An organic radical with 8 nuclei, in a field

An electron spin 1/2 has H = 200 Sᶻ + Σ A S·I (model values, MHz) with 2 × ¹H (I = 1/2, A = 15), 2 × ¹H (I = 1/2, A = −4), 1 × ¹⁴N (I = 1, A = −10) and 3 × ²H (I = 1, A = −24). Bound the lowest energy E at M = Sᶻ + Σ Iᶻ = −5/2, −1/2 and 9/2.

Bounds are rounded outwards (lower ones down, upper ones up), and the pieces' minima and the coefficients in Hψ/ψ are rounded down. Gains and percentages come from the printed bounds.

A star of bonds has no sign problem, so by Perron–Frobenius each group's total spin K is maximal in the lowest state, K = (1, 1, 1, 3). Give each a piece A S·K + βSᶻ − μm, with m = Sᶻ + Kᶻ. These sum to H − μM if Σβ = 200 + 3μ, and then E ≥ μM + the sum of their minima. Their lower Breit–Rabi levels are −A/4 − μm − ½√(A²(K+½)² + 2Aβm + β²), or AK/2 ± β/2 − μm in the stretched states m = ±(K+½). With μ = 0, β = (200, 0, 0, 0) gives E ≥ −108.041 − 2.000 − 5.000 − 36.000 = −151.041 at every M.

Barta's bound is E ≥ min Hψ/ψ for any ψ > 0, with the off-diagonal elements made negative. View a group as 2K qubits with n up, and take ψ = Π zⁿ. To the diagonal energy, flip-flops add −Σ|A|z(2K − n)/2 with the electron up, and −Σ|A|n/(2z) with it down.

M = −5/2. The basis state Sᶻ = −1/2, Kᶻ = (1, 1, −1, −3) gives E ≤ −(200 + 15×1 − 4×1 + 10×1 + 24×3)/2 = −146.5. With μ = 2 the minima are:
  A = 15, β = 139.8, at m = 1/2: −3.75 − 1 − ½√(22.5² + 2097 + 139.8²) ≥ −79.160
  A = −4, β = 41.1, at m = 1/2: 1 − 1 − ½√(6² − 164.4 + 41.1²) ≥ −19.754
  A = −10, β = 8.7, at m = −3/2 (stretched): −5 − 4.35 + 3 ≥ −6.350
  A = −24, β = 16.4, at m = −7/2 (stretched): −36 − 8.2 + 7 ≥ −37.200
So E ≥ −79.160 − 19.754 − 6.350 − 37.200 − 5 = −147.464. With z = (10, 9.82, 1.56, 1.18), Hψ/ψ is at least:
  electron up, Σn = 3: −154.34 + 82.5n₁ + 17.64n₂ + 2.8n₃ + 2.16n₄, least at (0, 0, 0, 3): −147.86
  electron down, Σn = 4: −135.5 − 8.25n₁ + 1.796n₂ + 1.794n₃ + 1.83n₄, least at (2, 0, 2, 0): −148.412
So E ≥ −148.412 by Barta. Diagonalizing 40 states certifies [−147.01610, −147.01609], with ⟨Kᶻ⟩ ≈ (0.99, 1.00, −1.00, −2.99).

M = −1/2. The basis state Sᶻ = −1/2, Kᶻ = (1, 1, 1, −3) gives E ≤ −(200 + 15×1 − 4×1 − 10×1 + 24×3)/2 = −136.5. With μ = 4.86 the minima are:
  A = 15, β = 78, at m = 1/2: −3.75 − 2.43 − ½√(22.5² + 1170 + 78²) ≥ −50.227
  A = −4, β = 24, at m = 1/2: 1 − 2.43 − ½√(6² − 96 + 24²) ≥ −12.788
  A = −10, β = 58.58, at m = 1/2: 2.5 − 2.43 − ½√(15² − 585.8 + 58.58²) ≥ −27.638
  A = −24, β = 54, at m = −7/2 (stretched): −36 − 27 + 17.01 ≥ −45.990
So E ≥ −50.227 − 12.788 − 27.638 − 45.990 − 2.43 = −139.073. With z = (6.8, 6.8, 6.8, 1.6), Hψ/ψ is at least:
  electron up, Σn = 5: −176.9 + 58.5n₁ + 11.6n₂ + 29n₃ + 7.2n₄, least at (0, 0, 0, 5): −140.9
  electron down, Σn = 6: −135.5 − 8.603n₁ + 1.705n₂ + 4.264n₃ + 4.5n₄, least at (2, 2, 2, 0): −140.768
So E ≥ −140.9 by Barta. Diagonalizing 53 states certifies [−137.38411, −137.38410], with ⟨Kᶻ⟩ ≈ (0.99, 1.00, 0.96, −2.95).

M = 9/2. The basis state Sᶻ = −1/2, Kᶻ = (1, 1, 1, 2) gives E ≤ −(200 + 15×1 − 4×1 − 10×1 − 24×2)/2 = −76.5. With μ = 14.66 the minima are:
  A = 15, β = 29.8, at m = 1/2: −3.75 − 7.33 − ½√(22.5² + 447 + 29.8²) ≥ −32.536
  A = −4, β = 18.2, at m = 1/2: 1 − 7.33 − ½√(6² − 72.8 + 18.2²) ≥ −14.910
  A = −10, β = 29.78, at m = 1/2: 2.5 − 7.33 − ½√(15² − 297.8 + 29.78²) ≥ −19.096
  A = −24, β = 166.2, at m = 5/2: 6 − 36.65 − ½√(84² − 19944 + 166.2²) ≥ −91.343
So E ≥ −32.536 − 14.910 − 19.096 − 91.343 + 65.97 = −91.915. With z = (9.105, 38.89, 16.16, 7.316), Hψ/ψ is at least:
  electron up, Σn = 10: −844.987 + 75.787n₁ + 75.78n₂ + 75.8n₃ + 75.792n₄, least at (2, 2, 0, 6): −87.101
  electron down, Σn = 11: −135.5 − 8.324n₁ + 1.948n₂ + 4.69n₃ + 10.359n₄, least at (2, 2, 2, 5): −87.077
So E ≥ −87.101 by Barta. Diagonalizing 14 states certifies [−86.1767, −86.1766], with ⟨Kᶻ⟩ ≈ (0.98, 1.00, 0.98, 1.98).

Each bound's distance from the upper end of E's enclosure, relative to that end's gain below the basis state. The last two bounds optimize a log ψ that is quadratic in the n's:
M | gain | pieces | Barta | quadratic, lower | quadratic, upper
−5/2 | 0.51609 | 87% | 270% | −147.0192 (0.60%) | −147.01601 (0.016%)
−1/2 | 0.8841 | 191% | 398% | −137.456 (8.1%) | −137.38325 (0.096%)
9/2 | 9.6766 | 59% | 9.6% | −86.1767 (<0.01%) | −86.1766 (<0.01%)